From density inequalities to an energy bound: Ag¹²⁺

Ag¹²⁺ (bromine-like silver) has 35 electrons and a fixed nucleus, with H = Σᵢ(−½∇ᵢ² − 47/rᵢ) + W (continuum, nonrelativistic, atomic units), where W sums 1/rᵢⱼ over 595 pairs. A state with density ρ has kinetic energy T ≥ K∫ρ^(5/3) with K = 2.235 (Lieb–Thirring, with Frank, Hundertmark, Jex and Nam's constant), and ⟨W⟩ ≥ D(ρ) − C∫ρ^(4/3) with C = 1.68 (Lieb–Oxford), where D is the Hartree energy. Use them to bound Ag¹²⁺'s lowest energy E.

Bounds are rounded outwards (lower ones down, upper ones up). Gaps and percentages come from the printed numbers.

The Hartree–Fock determinant [Ar] 3d¹⁰ 4s² 4p⁵ ²P° gives E ≤ −5151. It has T = 5151 against K∫ρ^(5/3) = 3792, and a repulsion 135 below its Hartree energy against the allowance C∫ρ^(4/3) = 292 (ρ spherically averaged). So Lieb–Thirring gives away 1359, or 26% of T, and Lieb–Oxford 157.

Without W, Lieb–Thirring gives E ≥ −1.471 × 47² × 35^(1/3) ≥ −10630, where the exact shells give −47²(2/2 + 8/8 + 18/18 + 7/32) ≥ −7111. To keep W, use D(ρ) ≥ ∫Vρ − D(σ), which drops D(ρ − σ) ≥ 0. Here σ is a sum of Gaussians of charges q and radii a, with the potential V = Σq erf(r/a)/r. Then E ≥ 35μ − D(σ) + ∫min[Kρ^(5/3) − Cρ^(4/3) − (47/r − V + μ)ρ], minimized over ρ at each point. With (q, a) = (0.6, 0.0081), (3.4, 0.039), (11, 0.12), (20.1, 0.35) and μ = −14, E ≥ −8212. That is still 1101 below the bare shells.

Instead, apply Lieb–Thirring only to a share ε of T, just to tame the concave term, and keep the rest exact. As f(ρ) = εKρ^(5/3) − Cρ^(4/3) ≥ −C²ρ/(4εK), that costs about εT + 35C²/(4εK) = 5151ε + 11.0/ε, which suggests ε ≈ 0.046. The full bound is best at ε = 0.045, which leaves 35 electrons in h = −0.4775∇² − 47/r + V − C²/(0.18K), a shift of about 7.02. Then (q, a) = (1.3, 0.019), (6.1, 0.08), (17.4, 0.26), (10.3, 0.68) gives D(σ) ≤ 1798.38 (the unrounded sum of self-energies near 35.5, 186, 465, 62.2 and cross terms near 109, 97.9, 22.2, 440, 104, 278) and, per electron, the lower bounds 1s² −944.49, 2s² −147.58, 2p⁶ −137.83, 3s² −38.94, 3p⁶ −35.14, 3d¹⁰ −28.19, 4s² −17.97, 4p⁵ −16.70, so E ≥ −3701.18 − 1798.38 ≥ −5500.

A better line under f is a tangent to its convex envelope g, taken at the local value of σ: f(ρ) ≥ g(σ) + g′(σ)(ρ − σ). For ε = 0.063, g = f above ρ = (C/(2εK))³ = 212, where the determinant has about 8.8 electrons. Now h = −0.4685∇² − 47/r + V + g′(σ), with (q, a) = (0.17, 0.0096), (1.2, 0.022), (6.1, 0.082), (17.5, 0.26), (10, 0.68). The tables give its terms at a few radii (adding V's parts as rounded), and then its filled levels beside the unscreened ones.

r | σ | V | g′(σ)
0.02 | 11400 | 8 + 48 + 82 + 76 + 17 = 231 | 68.5
0.05 | 1660 | 3 + 24 + 75 + 75 + 17 = 194 | 6.38
0.1 | 609 | 2 + 12 + 56 + 72 + 16 = 158 | −2.13
0.2 | 109 | 0.8 + 6.0 + 30.5 + 63.3 + 16.1 = 116.7 | −5.01
0.5 | 7.75 | 0.3 + 2.4 + 12.2 + 34.8 + 14.0 = 63.7 | −5.01
1 | 0.657 | 0.2 + 1.2 + 6.1 + 17.5 + 9.6 = 34.6 | −5.01
2 | under 0.001 | 0.09 + 0.60 + 3.05 + 8.75 + 5.00 = 17.49 | −5.01

subshell | electrons | −47²/(1.874n²) | determinant's orbital energy | level ≥
1s | 2 | −1179 | −924 | −903.66
2s | 2 | −295 | −145 | −143.69
2p | 6 | −295 | −135 | −135.56
3s | 2 | −131 | −35.4 | −37.06
3p | 6 | −131 | −31.5 | −33.62
3d | 10 | −131 | −24.2 | −27.11
4s | 2 | −73.7 | −12.3 | −16.19
4p | 5 | −73.7 | −10.9 | −14.99

With D(σ) ≤ 1797.99 (the unrounded sum of self-energies near 1.20, 26.1, 181, 470, 58.7 and cross terms near 9.59, 14.2, 12.9, 2.82, 97.3, 90.8, 19.9, 442, 100, 271) and ∫[σg′(σ) − g(σ)] ≤ 82.00, E ≥ −3562.33 − 1797.99 − 82.00 ≥ −5443. Other shares, with σ refitted, give:

ε | constant shift: E ≥ | tangent: E ≥ | gain
0.02 | −5673 | −5670 | 3
0.03 | −5541 | −5527 | 14
0.1 | −5686 | −5470 | 216
0.3 | −7205 | −5778 | 1427

Evaluating each step in the determinant splits the gap (uncertified):

step | constant, ε = 0.045 | tangent, ε = 0.063
Lieb–Oxford | 157 | 157
Lieb–Thirring on εT | 61 | 86
replacing f by a line | 124 | 44
D(ρ − σ) | 1 | 1
the rest (orbital relaxation, mesh and rounding) | 6 | 4

The pointwise, constant and tangent bounds miss the determinant by 59%, 6.8% and 5.7% of its energy. In the last, Lieb–Oxford causes 54% of the gap. The bound −5443 closes 85% of the bare shells' gap. Onsager's smearing, which needs no share of T, gives the best bound, E ≥ −5278. The pointwise, constant and tangent bounds took 0.5, 1 and 8 seconds, but the constant one started from the σ of Onsager's bound, which took 4.